Second-order perturbation theory made rigorous: a lower bound on the ³S° energy of Sc¹⁵⁺

In Sc¹⁵⁺, N = 6 electrons move around a fixed nucleus of charge Z = 21. In atomic units their nonrelativistic Hamiltonian is H = Σ h_i + Σ 1/r_ij, with h = −½∇² − Z/r and the second sum over the 15 pairs. We bound E, the lowest energy with total spin S = 1, orbital angular momentum L = 0 and odd parity, in the continuum and not just in a basis set. H conserves those and the z components of S and L, so we fix them all. States and levels of H always mean those of this sector. Working is shown rounded, but the final bounds have been verified in interval arithmetic from the exact integrals. Bounds on E are rounded outwards, and the windows between them come from the printed numbers. Some other working uses unrounded values, so its last digits may not match, and a number printed as zero may only be small.

Shells and pairs
The levels of h are −Z²/2n², which is −220.5 for the K shell (1s) and −55.125 for the L shell (2s and 2p). Call everything orthogonal to them external, or X. There h ≥ −Z²/18 = −24.5. The lowest occupation of the shells is K²L⁴, with a one-electron energy of −(3/2)Z² = −661.5. Its only ³S° term comes from the configuration 1s² 2s 2p³. Call it Φ. Here are the hydrogenic pair states ψ, with the mean number of pairs that Φ has in each. The last column is the squared norm of the part of ψ/r₁₂ in which both electrons are external.
pair | number | ⟨r₁₂⟩ | ⟨1/r₁₂⟩ | both external
1s² ¹S | 1 | 0.1042 | 13.12 | 84.5
1s2s ¹S | 1/2 | 0.2938 | 4.868 | 16.0
1s2s ³S | 3/2 | 0.2982 | 3.947 | 0.436
1s2p ¹P° | 3/2 | 0.2433 | 5.457 | 8.33
1s2p ³P° | 9/2 | 0.2563 | 4.740 | 1.93
2s² ¹S | 0 | 0.4031 | 3.158 | –
2s2p ¹P° | 2 | 0.3203 | 4.020 | 5.66
2s2p ³P° | 1 | 0.4241 | 2.789 | 0.702
2p² ¹S | 0 | 0.3253 | 4.553 | –
2p² ³P | 3 | 0.3438 | 3.445 | 1.59
2p² ¹D | 0 | 0.3364 | 3.888 | –
The pairs 2s² ¹S and 2p² ¹S have the same symmetry. The element between them is 0.08989 for r₁₂.

The upper bound
Summed over the pairs, the repulsion is 13.12 + (1/2)·4.868 + (3/2)·3.947 + (3/2)·5.457 + (9/2)·4.740 + 2·4.020 + 2.789 + 3·3.445 = 72.2, so the hydrogenic state has the energy −589.3. With Z − q in place of Z in its orbitals, it has −(3/2)(Z² − q²) + 3.436(Z − q). That is least at q = 1.15, and gives E ≤ −591.3. Hydrogenic orbitals with the separate charges 20.6 for 1s, 19.3 for 2s and 18.4 for 2p, made orthogonal in order of n, give E ≤ −592.6.

Floors under the other states
Bazley's inequality says that 1/r₁₂ ≥ Π(Π r₁₂ Π)⁻¹Π for any projector Π on pair states. For each pair we may choose Π according to where the other electrons are, since that commutes with everything that acts on the pair. Take Π to project on the KK, KL or LL pair states, whichever makes the number of K electrons 2. The resulting Hamiltonian conserves the occupation of the shells. With two K electrons, each pair within the K and L shells keeps a repulsion of 1/⟨r₁₂⟩. The exception is 2s² ¹S with 2p² ¹S, whose 2 × 2 matrix has to be inverted. That gives them 2.644 and 3.276, with −0.7305 between them. All other pairs keep nothing.

In K²L³X, the K and L electrons must have spin 1/2 or 3/2. Of such terms, 1s² 2s² 2p with 1s² 2p³ ²P° keeps the least repulsion, 9.600 + 3.403 + 3·3.354 + (1/2)·4.111 + (3/2)·3.902 + 2.644 + (1/2)·3.122 + (3/2)·2.358 = 38.7 in 1s² 2s² 2p, likewise 42.4 in 1s² 2p³, and −0.6 between them. The lower eigenvalue of that matrix is 38.6. In the same way, each other occupation that occurs in the sector has a floor under its energy.
occupation | one-electron energy ≥ | lowest term | repulsion kept | floor
K²L³X | −630.9 | 1s² 2s² 2p with 1s² 2p³ ²P° | 38.6 | −592.3
K²L²X² | −600.2 | 1s² 2s² with 1s² 2p² ¹S | 25.5 | −574.7
KL⁵ | −496.1 | – | 0 | −496.1
KL⁴X | −465.5 | – | 0 | −465.5
KL³X² | −434.9 | – | 0 | −434.9
L⁵X | −300.1 | – | 0 | −300.1
L⁴X² | −269.5 | – | 0 | −269.5
Of the remaining occupations that symmetry doesn't rule out, K²LX³ has the lowest floor, −553.3.
Φ itself keeps a repulsion of 57.4, for an energy of −604.1. So far, then, E ≥ −604.2.

Treating Φ exactly
We needn't give up any repulsion in Φ. Let μ = ⟨Φ|H|Φ⟩ = −589.3, and let R = (H − μ)Φ be the residual. Divide the states orthogonal to Φ into parts, such that H is at least the operator that equals μ + g_c on part c, and let w_c be the squared norm of R in that part. For a state aΦ + Σ χ_c, completing the square in each χ_c gives
⟨H − μ + x⟩ ≥ x|a|² + Σ [2 Re(a⟨χ_c|R⟩) + (x + g_c)|χ_c|²] ≥ [x − Σ w_c/(x + g_c)]|a|².
So E ≥ μ − x whenever every x + g_c is positive and x ≥ Σ w_c/(x + g_c). This is the Feshbach–Schur, or Löwdin, bound. Each gap g_c is a floor less μ.

Since Φ is an eigenstate of Σ h_i, R is just the part of (Σ 1/r_ij)Φ that is orthogonal to Φ. Its weight in KL³X² is (1/2)·16.0 + (3/2)·0.436 + (3/2)·8.33 + (9/2)·1.93 = 29.9. Its weight in K²L³X can be estimated from the spherical mean Y(r) of the potential that an outer electron feels from the others. The external part of Y times its orbital has a squared norm of ⟨Y²⟩ less the part within K and L, which is 433.3 − 380.5 = 52.8 for 2s and 500.4 − 450.7 = 49.7 for 2p. That adds up to 202 over the outer electrons, and with exchange and the other moves it is 166. Its whole squared norm is the variance σ² = 354, and the lowest gap is g = −2.9. Temple's inequality needs a gap g well above zero, and is of no use here. Our inequality with a single part needs x(x − 2.9) = 354, or x = 20.3. But not all of R lies at the lowest floor. With one part for each occupation, x = 15.1:
part | weight w | gap g | w/(x + g)
K²L³X | 166 | −2.9 | 13.6
K²L²X² | 16.8 | 14.6 | 0.6
KL⁵ | 13.5 | 93.2 | 0.1
KL⁴X | 41.0 | 123.8 | 0.3
KL³X² | 29.9 | 154.5 | 0.2
L⁵X | 2.76 | 289.2 | 0.0
L⁴X² | 84.5 | 319.8 | 0.3

Step 1
We can divide a part further by the hydrogenic shell n of its external electrons, counting the continuum as n = ∞. Beyond shell n, each has h ≥ −Z²/2(n + 1)². At each step we try separating the next shell wherever we can, as far as n = 4 for one external electron and n = 3 for two.

Fixing the angular momentum l of a lone external electron fixes the parity of the others and limits their L, which can rule out their lowest term. In each part of K²L³X that isn't yet divided by l, we try separating the l with the most weight among those that would raise the floor.

The Hamiltonian H′ behind the floors discards D = H − H′ ≥ 0, whose mean in Φ is Δ = 72.2 − 57.4 = 14.8. With P = |Φ⟩⟨Φ|, our bound amounts to dropping (1 − P)D(1 − P). If we drop (1 − τP)D(1 − τP) instead, R is multiplied by τ, and Φ loses (1 − τ)²Δ. Writing s = Σ w_c/(x + g_c), the condition becomes x ≥ (1 − τ)²Δ + τ²s, which at the best τ is x ≥ sΔ/(s + Δ).

Of the seven divisions that we try, we list the best two.
try | x falls by
separate n = 3 in K²L³X | 2.4
separate l = 1 in K²L³X | 0.4
use the discarded repulsion | 5.6
So we use the discarded repulsion. Then x = 9.5, with s = 26.7.

Step 2
Of the seven divisions that we try, we list the best three.
try | x falls by
separate n = 3 in K²L³X | 1.2
separate l = 1 in K²L³X | 0.2
separate n = 3 in K²L²X² | 0.0
So we separate n = 3 in K²L³X. Then x = 8.3, with:
part | weight w | gap g | w/(x + g)
K²L³X with n = 3 for X | 56.4 | −2.9 | 10.5
K²L³X with n ≥ 4 for X | 109 | 7.8 | 6.8

Step 3
The floors don't need any repulsion in Φ. So where Π would put a pair's electron back in the L shell to make K²L⁴, we can instead project on pairs with that electron in shell n = 3. The largest eigenvalue of r₁₂ is under 13.62/Z with a K partner and 16.81/Z with an L partner, so that shell's floor in K²L³X rises by 21(2/13.62 + 3/16.81) = 6.8. But Φ then keeps only its KK repulsion, so Δ grows to 62.6.

Of the eight divisions that we try, we list the best three.
try | x falls by
separate l = 1 in K²L³X with n = 3 for X | 0.2
separate n = 4 in K²L³X | 0.2
separate l = 1 in K²L³X with n ≥ 4 for X | 0.0
let the n = 3 electron of K²L³X feel the repulsion | −1.6
We keep a try only if it lowers x by at least 0.2, before rounding. Here none does, so we stop.

The proof
Take x = 8.3. The lowest gap of any state is −2.9, so every x + g_c is positive, and Σ w_c/(x + g_c) = 56.363/5.3847 + 109.45/16.103 + 16.791/22.929 + 13.532/101.51 + 41.050/132.14 + 29.860/162.76 + 2.7563/297.51 + 84.488/328.14 = 18.89. With Δ = 14.77, that makes sΔ/(s + Δ) = 8.29 ≤ x. So E ≥ μ − 8.3, with μ ≥ −589.4.

Result
−597.7 ≤ E ≤ −592.6. The window of 5.1 is 7.1% of the hydrogenic state's repulsion, where Bazley's inequality alone left 11.6.